One electron on the bare nuclei of C₅H₅NO₂ (SMILES O=CNc1ccoc1)

The 13 nuclei of C₅H₅NO₂ are fixed by this idealized Z-matrix, in bohr and degrees:
O1
C2 O1 2.3
N3 C2 2.6 O1 128.5
C4 N3 2.6 C2 124.5 O1 0
C5 C4 2.7 N3 130 C2 0
C6 C5 2.6 C4 106.5 N3 180
O7 C6 2.55 C5 110.5 C4 0
C8 O7 2.55 C6 106.5 C5 0
H9 C2 2.1 O1 121 N3 180
H10 N3 1.9 C2 118.5 O1 180
H11 C5 2.05 C4 128 N3 0
H12 C6 2.05 C5 134 C4 180
H13 C8 2.05 C4 134 N3 0
One nonrelativistic electron in ℝ³ has H = −½Δ − Σ Zᵢ/rᵢ in atomic units. We enclose the deepest levels of this ion, C₅H₅NO₂⁵⁷⁺.

Bounds are rounded outwards (lower ones down, upper ones up). Percentages come from the printed numbers.

Near a nucleus Z, the other 12 attract by Φ + U₁ + U₂ + …, where the multipole Uₗ has the angular mean square (Mₗrˡ)²/(2l+1), so M₁ is the field. Its 1s level should be near e = −Z²/2 − Φ. Distances are shown rounded, but all sums use them unrounded.
O1: Φ = 6/2.3 + 7/4.42 + 6/5.52 + 6/5.62 + 6/8.22 + 8/9.43 + 6/8.11 + 1/3.83 + 1/6.04 + 1/4.72 + 1/9.75 + 1/9.61 ≈ 9.515, so e ≈ −41.515. The fields, 1.1 from C2, 0.36 from N3, 0.20 from C4, 0.19 from C5 and 8 more, combine to M₁ = 1.94; M₂ = 0.554 and M₃ = 0.221.
C2: Φ = 8/2.3 + 7/2.6 + 6/4.60 + 6/5.81 + 6/8.27 + 8/8.85 + 6/7.02 + 1/2.1 + 1/3.88 + 1/5.72 + 1/10.1 + 1/8.15 ≈ 12.123, so e ≈ −30.123. The fields, 1.5 from O1, 1.0 from N3, 0.28 from C4, 0.23 from H9 and 8 more, combine to M₁ = 1.59; M₂ = 0.798 and M₃ = 0.398.
N3: Φ = 8/4.42 + 2×6/2.6 + 6/4.80 + 6/6.80 + 8/6.76 + 6/4.62 + 1/3.87 + 1/1.9 + 1/5.65 + 1/8.80 + 1/5.57 ≈ 12.297, so e ≈ −36.797. The fields, 0.89 from C2, 0.89 from C4, 0.41 from O1, 0.28 from C8 and 8 more, combine to M₁ = 1.31; M₂ = 0.617 and M₃ = 0.284.
C4: Φ = 8/5.52 + 6/4.60 + 7/2.6 + 6/2.7 + 6/4.25 + 8/4.26 + 6/2.59 + 1/6.33 + 1/3.85 + 2×1/4.28 + 1/6.28 ≈ 14.316, so e ≈ −32.316. The fields, 1.0 from N3, 0.89 from C8, 0.82 from C5, 0.44 from O7 and 8 more, combine to M₁ = 0.340; M₂ = 0.785 and M₃ = 0.280.
C5: Φ = 8/5.62 + 6/5.81 + 7/4.80 + 6/2.7 + 6/2.6 + 8/4.23 + 6/4.18 + 1/7.86 + 1/6.42 + 1/2.05 + 1/4.29 + 1/6.22 ≈ 12.934, so e ≈ −30.934. The fields, 0.89 from C6, 0.82 from C4, 0.45 from O7, 0.34 from C8 and 8 more, combine to M₁ = 1.56; M₂ = 0.561 and M₃ = 0.220.
C6: Φ = 8/8.22 + 6/8.27 + 7/6.80 + 6/4.25 + 6/2.6 + 8/2.55 + 6/4.09 + 1/10.2 + 1/8.06 + 1/4.14 + 1/2.05 + 1/5.96 ≈ 12.174, so e ≈ −30.174. The fields, 1.2 from O7, 0.89 from C5, 0.36 from C8, 0.33 from C4 and 8 more, combine to M₁ = 1.96; M₂ = 0.591 and M₃ = 0.292.
O7: Φ = 8/9.43 + 6/8.85 + 7/6.76 + 6/4.26 + 6/4.23 + 2×6/2.55 + 1/10.6 + 1/7.45 + 1/6.20 + 1/3.90 + 1/3.87 ≈ 10.998, so e ≈ −42.998. The fields, 0.92 from C6, 0.92 from C8, 0.34 from C5, 0.33 from C4 and 8 more, combine to M₁ = 2.10; M₂ = 0.487 and M₃ = 0.234.
C8: Φ = 8/8.11 + 6/7.02 + 7/4.62 + 6/2.59 + 6/4.18 + 6/4.09 + 8/2.55 + 1/8.49 + 1/4.99 + 1/6.19 + 1/5.98 + 1/2.05 ≈ 12.846, so e ≈ −30.846. The fields, 1.2 from O7, 0.89 from C4, 0.36 from C6, 0.34 from C5 and 8 more, combine to M₁ = 1.81; M₂ = 0.635 and M₃ = 0.298.

Cutting space into disjoint balls and their exterior, with Neumann conditions, lowers every level. For a nucleus alone in a ball of radius d, the slopes of hydrogen's regular s and p solutions at Zd give floors, in units of Z²: O (d = 0.7) has its first two levels above −0.503×64 and −0.181×64; N (d = 0.8) has its first two levels above −0.503×49 and −0.181×49; C (d = 0.8) has its first two levels above −0.509×36 and −0.193×36; H (d = 0.5) has no level under −3.056. In C4's ball the others attract by at most Σ Z/(distance − 0.8) ≈ 8/4.72 + 6/3.80 + 7/1.8 + 6/1.9 + 6/3.45 + 8/3.46 + 6/1.79 + 1/5.53 + 1/3.05 + 2×1/3.48 + 1/5.48, which rounds up to 19.0. The exterior's potential is harmonic, so it is lowest on some ball's surface. For each ball, here are that attraction, the floors under its first two levels, and the floor under the potential on its surface.
ball | others | first | second | surface
O1 | 11.7 | −43.9 | −23.3 | −23.2
C2 | 16.4 | −34.8 | −23.4 | −23.9
N3 | 16.1 | −40.8 | −25.0 | −24.9
C4 | 19.0 | −37.4 | −26.0 | −26.5
C5 | 16.8 | −35.2 | −23.8 | −24.3
C6 | 16.1 | −34.5 | −23.1 | −23.6
O7 | 13.8 | −46.0 | −25.4 | −25.3
C8 | 17.0 | −35.4 | −24.0 | −24.5
H10 (the worst H) | 15.1 | −18.2 | – | −17.1
So at most 8 levels lie under ρ = −26.5, set by C4's surface, and the ground energy is at least −46, against −1682 for the united atom.

With that count, Temple's lower bound lies about σ²/(−26.5 − e) under the energy of a trial function with variance σ². A plain 1s has σ² ≈ M₁²/Z² + 9M₂²/2Z⁴ + 45M₃²/Z⁶. The factor 1 + Σ Uₗ(1/(lZ²) + r/((l+1)Z)), over l ≤ L, cancels those multipoles and gains about 9M₁²/4Z⁴ + 15M₂²/2Z⁶ + 525M₃²/8Z⁸.
O1: σ² ≈ 1.94²/64 + 0.554²/910 + 0.221²/5825 ≈ 0.059, and with every remainder bounded it is at most 0.060, costing 0.060/15.0 = 0.0040. Polarizing gains 0.0021 + 8.8×10⁻⁶ + 1.9×10⁻⁷, and leaves σ² ≤ 0.00050, 4.7×10⁻⁵, 3.5×10⁻⁵ for L = 1, 2, 3.
C2: σ² ≈ 1.59²/36 + 0.798²/288 + 0.398²/1037 ≈ 0.073, and with every remainder bounded it is at most 0.073, costing 0.073/3.62 = 0.020. Polarizing gains 0.0044 + 0.00010 + 6.2×10⁻⁶, and leaves σ² ≤ 0.0028, 0.00045, 0.00022 for L = 1, 2, 3.
N3: σ² ≈ 1.31²/49 + 0.617²/534 + 0.284²/2614 ≈ 0.036, and with every remainder bounded it is at most 0.036, costing 0.036/10.3 = 0.0035. Polarizing gains 0.0016 + 2.4×10⁻⁵ + 9.2×10⁻⁷, and leaves σ² ≤ 0.00082, 6.3×10⁻⁵, 2.4×10⁻⁵ for L = 1, 2, 3.
C4: σ² ≈ 0.340²/36 + 0.785²/288 + 0.280²/1037 ≈ 0.0054, and with every remainder bounded it is at most 0.0056, costing 0.0056/5.82 = 0.00096. Polarizing gains 0.00020 + 9.9×10⁻⁵ + 3.1×10⁻⁶, and leaves σ² ≤ 0.0023, 9.4×10⁻⁵, 1.2×10⁻⁵ for L = 1, 2, 3.
C5: σ² ≈ 1.56²/36 + 0.561²/288 + 0.220²/1037 ≈ 0.069, and with every remainder bounded it is at most 0.069, costing 0.069/4.43 = 0.016. Polarizing gains 0.0042 + 5.1×10⁻⁵ + 1.9×10⁻⁶, and leaves σ² ≤ 0.0016, 0.00023, 0.00017 for L = 1, 2, 3.
C6: σ² ≈ 1.96²/36 + 0.591²/288 + 0.292²/1037 ≈ 0.11, and with every remainder bounded it is at most 0.11, costing 0.11/3.67 = 0.030. Polarizing gains 0.0067 + 5.6×10⁻⁵ + 3.3×10⁻⁶, and leaves σ² ≤ 0.0022, 0.00050, 0.00039 for L = 1, 2, 3.
O7: σ² ≈ 2.10²/64 + 0.487²/910 + 0.234²/5825 ≈ 0.069, and with every remainder bounded it is at most 0.070, costing 0.070/16.5 = 0.0042. Polarizing gains 0.0024 + 6.8×10⁻⁶ + 2.1×10⁻⁷, and leaves σ² ≤ 0.00037, 5.6×10⁻⁵, 4.4×10⁻⁵ for L = 1, 2, 3.
C8: σ² ≈ 1.81²/36 + 0.635²/288 + 0.298²/1037 ≈ 0.092, and with every remainder bounded it is at most 0.094, costing 0.094/4.35 = 0.022. Polarizing gains 0.0057 + 6.5×10⁻⁵ + 3.5×10⁻⁶, and leaves σ² ≤ 0.0021, 0.00042, 0.00030 for L = 1, 2, 3.

Lehmann's method treats the 8 functions together: if (H−λ)(H−ρ) is negative on the span of m of them, m levels lie between λ and ρ. Terms between sites are bounded by Cauchy–Schwarz. This and Ritz's upper bounds take 1.3 s of interval arithmetic. The table has each level's enclosure without polarization, its widths before rounding as L grows, and the best enclosure.
level | near | L=0 | widths at L=1, 2, 3 | best | width/Φ
1 | O7 | [−43.0025, −42.9982] | 2×10⁻⁵, 3×10⁻⁶, 2×10⁻⁶ | [−43.000678, −43.000675] | 3×10⁻⁵%
2 | O1 | [−41.5187, −41.5146] | 3×10⁻⁵, 3×10⁻⁶, 2×10⁻⁶ | [−41.516772, −41.516769] | 3×10⁻⁵%
3 | N3 | [−36.8005, −36.7969] | 8×10⁻⁵, 6×10⁻⁶, 2×10⁻⁶ | [−36.798611, −36.798608] | 2×10⁻⁵%
4 | C4 | [−32.31656, −32.31559] | 0.0004, 2×10⁻⁵, 3×10⁻⁶ | [−32.315904, −32.315900] | 3×10⁻⁵%
5 | C5 | [−30.950, −30.933] | 0.0003, 5×10⁻⁵, 3×10⁻⁵ | [−30.93800, −30.93795] | 0.0004%
6 | C8 | [−30.868, −30.846] | 0.0005, 9×10⁻⁵, 6×10⁻⁵ | [−30.85230, −30.85223] | 0.0005%
7 | C6 | [−30.204, −30.173] | 0.0006, 0.0001, 0.0001 | [−30.18061, −30.18050] | 0.0009%
8 | C2 | [−30.143, −30.122] | 0.0007, 0.0001, 6×10⁻⁵ | [−30.12710, −30.12703] | 0.0006%

The O levels spread over at least 1.48, from O7 up to O1. The C levels spread over at least 2.18, from C4 up to C2. To more digits C6's e is in [−30.1737228, −30.1737227], so level 7 lies between 0.00677 and 0.00689 below it. The balls' −46 was 7.0% too low.